Replacing the long-range repulsion in a 12-dot piece of the triangular lattice by a short-range lower bound

The dots, with one orbital each, lie on a triangular grid:

       1
     2   3   4
   5   6   7   8   9
10  11          12

The 20 nearest-neighbour bonds are 1–2–3–4, 5–6–7–8–9, 10–11, 1–3, 2–5, 2–6, 3–6, 3–7, 4–7, 4–8, 5–10, 5–11, 6–11, 8–12 and 9–12. The Hamiltonian is H = −t Σ hᵢⱼ + U Σ nᵢ↑nᵢ↓ + Σ Vᵢⱼnᵢnⱼ, where hᵢⱼ = Σσ (c†ᵢσ cⱼσ + h.c.) hops along a bond. Here t = 1 and U = 20, so energies are in units of t. The last sum has each pair of dots once. At r spacings apart, Vᵢⱼ is 4/r rounded to 0.01.

E₀ is the lowest energy of this finite extended Hubbard model with three electrons. How much of the repulsion can a short-range model keep, while staying below it as an operator?

Bounds are rounded outwards (lower ones down, upper ones up), and the uniform repulsion W is rounded down. Errors come from the printed numbers.

Up to one-body terms the repulsion is ½Σᵢⱼ Vᵢⱼnᵢnⱼ, with Vᵢᵢ = U. Some of its rows are:
dot 1: 20.00, 4.00, 4.00, 2.31, 2.00, 2.31, 2.00, 1.51, 1.15, 1.33, 1.51, 1.11
dot 2: 4.00, 20.00, 4.00, 2.00, 4.00, 4.00, 2.31, 1.51, 1.11, 2.00, 2.31, 1.15
dot 3: 4.00, 4.00, 20.00, 4.00, 2.31, 4.00, 4.00, 2.31, 1.51, 1.51, 2.00, 1.51
dot 4: 2.31, 2.00, 4.00, 20.00, 1.51, 2.31, 4.00, 4.00, 2.31, 1.15, 1.51, 2.00
dot 5: 2.00, 4.00, 2.31, 1.51, 20.00, 4.00, 2.00, 1.33, 1.00, 4.00, 4.00, 1.11
dot 6: 2.31, 4.00, 4.00, 2.31, 4.00, 20.00, 4.00, 2.00, 1.33, 2.31, 4.00, 1.51

Put xᵢ = nᵢ − ρᵢ, with ρ = (0.19, 0.24, 0.3, 0.11, 0.29, 0.21, 0.13, 0.26, 0.37, 0.3, 0.27, 0.33) rounded from the density of H's numerical ground state, so that Σxᵢ = 0; all eigenvalues below are on such neutral vectors. If V − W is positive semidefinite on them, dropping ½x·(V − W)x can only lower the energy. This is Onsager's argument, and it leaves the repulsion W and a one-body potential. The simpler model's ground state, tried in the full H, also gives an upper bound. A uniform on-site W can be as large as V's least eigenvalue, 14.520, whose charge pattern is (0.17, −0.07, −0.42, 0.28, −0.25, 0.66, −0.25, −0.02, −0.05, 0.23, −0.31, 0.03). With W = 14.52, the dropped term's mean in H's numerical ground state is spread over V's eigenvectors as follows.

eigenvalue v | ⟨x²⟩ along it | ½(v − 14.52)⟨x²⟩
14.520 | 0.2248 | 0.000
14.583 | 0.2293 | 0.007
14.903 | 0.2557 | 0.049
15.598 | 0.2140 | 0.115
15.699 | 0.2717 | 0.160
16.060 | 0.3134 | 0.241
16.452 | 0.2295 | 0.222
17.725 | 0.1909 | 0.306
19.439 | 0.1456 | 0.358
22.512 | 0.0849 | 0.339
26.306 | 0.0350 | 0.206

A small semidefinite program then chooses, for each of three ranges, a W that is positive semidefinite on neutral vectors and makes that mean nearly least, and V − W ⪰ 0 is checked exactly after rounding. The longest-ranged W is not shown. The table has each entry where some W isn't 0.

dot or pair | V | W on-site | W up to one bond
1 | 20.00 | 15.99 | 18.18
2 | 20.00 | 14.40 | 17.30
3 | 20.00 | 14.33 | 16.99
4 | 20.00 | 14.46 | 16.06
5 | 20.00 | 14.72 | 16.42
6 | 20.00 | 13.48 | 16.39
7 | 20.00 | 14.72 | 16.24
8 | 20.00 | 14.60 | 17.19
9 | 20.00 | 15.81 | 18.21
10 | 20.00 | 15.57 | 18.20
11 | 20.00 | 15.17 | 17.73
12 | 20.00 | 15.89 | 18.05
1–2 | 4.00 | 0 | 2.02
1–3 | 4.00 | 0 | 1.91
2–3 | 4.00 | 0 | 1.56
2–5 | 4.00 | 0 | 1.05
2–6 | 4.00 | 0 | 0.95
3–4 | 4.00 | 0 | 1.08
3–6 | 4.00 | 0 | 1.01
3–7 | 4.00 | 0 | 1.04
4–7 | 4.00 | 0 | 1.03
4–8 | 4.00 | 0 | 1.18
5–6 | 4.00 | 0 | 0.67
5–10 | 4.00 | 0 | 1.49
5–11 | 4.00 | 0 | 1.39
6–7 | 4.00 | 0 | 1.14
6–11 | 4.00 | 0 | 1.33
7–8 | 4.00 | 0 | 1.18
8–9 | 4.00 | 0 | 1.93
8–12 | 4.00 | 0 | 1.86
9–12 | 4.00 | 0 | 2.30
10–11 | 4.00 | 0 | 2.15

Each interacting model's energy is certified by Cholesky factorization in every spin sector, in about 0.05 s. The best determinant found gives −2.786, which is 0.358 above the last row's upper bound. Errors are measured from that bound, as shares of this correlation energy.

W | largest eigenvalue of V − W | dropped term's mean in H's state | Σ⟨nᵢ↑nᵢ↓⟩ in the simpler model | E₀ ≥ | E₀ ≤ | lower bound's error
none (Hartree) | 26.31 | 17.939 | 0.33 | −24.440 | 5.406 | 5949%
uniform on-site | 11.79 | 2.003 | 0.01 | −5.371 | −2.800 | 622%
on-site | 11.26 | 1.493 | 0.02 | −4.910 | −2.731 | 493%
up to one bond | 5.19 | 0.393 | 0.01 | −3.562 | −3.114 | 117%
up to two bonds | 0.91 | 0.100 | 0.01 | −3.246 | −3.142 | 28%
all of V | 0.00 | 0.000 | 0.01 | −3.145 | −3.144 | –

Cutting V off in the fluctuations x, while keeping the one-body potential, isn't safe. Taking U alone or U and the bonds' Vᵢⱼ as W leaves least eigenvalues of −5.48 and −6.01 in V − W, and gives energies of about 0.749 and −2.919, both above E₀.